Quantum free energy of scalar vibrations on the square lattice with two types of bond at T = 1/2

The infinite square lattice has sites A and B in each cell (r₁,r₂). With a bare letter meaning cell 0, the bonds of type 1 are the translates of A–A(0,1) and A–B; those of type 2 are the translates of A–B(−1,0) and B–B(0,1). Each site has one displacement u, with mass 4 on A and 1 on B and a pinning energy (1/2)u². Bonds have energy ½κ(u − u′)², with κ = 3 on type 1 and 1 on type 2. With ħ and Boltzmann's constant 1, bound W, the excess of the quantum over the classical free energy per mode.

Bounds are rounded outwards (lower ones down, upper ones up), and the gaps between them come from the printed numbers.

W is the mean of g = T ln(sinh y/y), y = √x, over the eigenvalues x = ω² of D, the matrix of force constants with each row divided by the mass of its site. As a sum of T ln(1 + x/ν²) over Matsubara frequencies ν, g(x) has derivatives of alternating sign. The absolute entries of D map the site weights (1, 4) to (33/4, 40), at most 10 times as much, so x ≤ 10, and pinning gives x ≥ 1/4.

Site A has two springs of 3 to mass 4, one spring of 3 to mass 1 and one spring of 1 to mass 1, so Dᵢᵢ = 11/4 and (D²)ᵢᵢ = (11/4)² + 2×9/16 + 9/4 + 1/4 = 179/16.
Site B has one spring of 3 to mass 4, one spring of 1 to mass 4 and two springs of 1 to mass 1, so Dᵢᵢ = 7 and (D²)ᵢᵢ = 7² + 9/4 + 1/4 + 2×1 = 107/2.

For k = 0, 1, …, the moments mₖ = ⟨xᵏ⟩ begin 1, 39/8, 1035/32, 31245/128, 1004611/512, 33506569/2048. The means of (10 − x)xᵏ begin 41/8, 525/32, 10155/128, 245189/512, 6677871/2048, 195401923/8192. Those of (x − 1/4)xᵏ begin 37/8, 249/8, 15105/64, 486683/256, 16250979/1024, 277838567/2048, and with both factors 121/8, 4815/64, 117517/256, 3216341/1024.

A Gauss, Radau or Lobatto rule replaces the spectrum by a few weighted nodes with the same moments up to order K, fixing none, one or both ends of x's range as nodes. The others are the roots of a polynomial that is orthogonal under the weight which vanishes at those ends. The rule integrates a Hermite interpolant of g, whose remainder has one sign, so rules with a node at 1/4 give lower bounds and the others upper bounds.
K = 1: Lobatto gives (41/78) g(1/4) + (37/78) g(10) ≈ 0.0108610 + 0.3121388, so W ≥ 0.322.
   Gauss gives g(39/8), so W ≤ 0.356.
K = 2: Radau gives (549/1918) g(1/4) + 0.71376 g(249/37) ≈ 0.0059 + 0.3362, so W ≥ 0.3421.
   Radau gives 0.7538 g(525/164) + (549/2230) g(10) ≈ 0.1832 + 0.1620, so W ≤ 0.3452.
K = 3: Lobatto gives 0.19727 g(1/4) + 0.637033 g(4815/968) + 0.165697 g(10) ≈ 0.004076 + 0.230410 + 0.109032, so W ≥ 0.34351.
   Gauss, from the roots of 1464x² − 14750x + 24555, gives 0.52771 g(2.1042) + 0.472290 g(7.97092) ≈ 0.086794 + 0.257091, so W ≤ 0.34389.
K = 4: Radau, from the roots of 503016x² − 5925382x + 14207109, gives 0.12466 g(1/4) + 0.499072 g(3.35085) + 0.376269 g(8.42886) ≈ 0.002576 + 0.126449 + 0.214710, so W ≥ 0.343735.
   Radau, from the roots of 281460x² − 2360687x + 3200025, gives 0.4316258 g(1.700197) + 0.465631 g(6.68709) + 0.1027435 g(10) ≈ 0.0580204 + 0.2181514 + 0.0676075, so W ≤ 0.343780.

Gaps are relative to the last row's midpoint, W ≈ 0.344.
K | W ≥ | W ≤ | gap/W
5 | 0.3437548 | 0.3437610 | 0.0018%
6 | 0.34375823 | 0.34375907 | 0.00024%
7 | 0.34375856 | 0.34375869 | 3.8×10⁻⁵%
These rules and 20 exact moments took 0.04 s. The Wigner–Kirkwood series begins with about 0.40625 − 0.089844 + 0.043051 − 0.025954 ≈ 0.3335. Over a range of T, K = 7 gives:
T | W ≥ | W ≤
2 | 0.100199 | 0.100200
1 | 0.193066 | 0.193067
1/2 | 0.343758 | 0.343759
1/4 | 0.529463 | 0.529492
1/8 | 0.69958 | 0.69999

Doubling the mass of every A changes the moments to 1, 67/16, 3563/128, 215125/1024, 13612259/8192, …, and K = 7 then gives 0.29527319 ≤ W′ ≤ 0.29527329. The reduced isotopic partition-function ratio r per A has ln r = 2(W − W′)/T, so 0.19394108 ≤ ln r ≤ 0.19394200, where Bigeleisen and Mayer's first-order formula gives 0.229.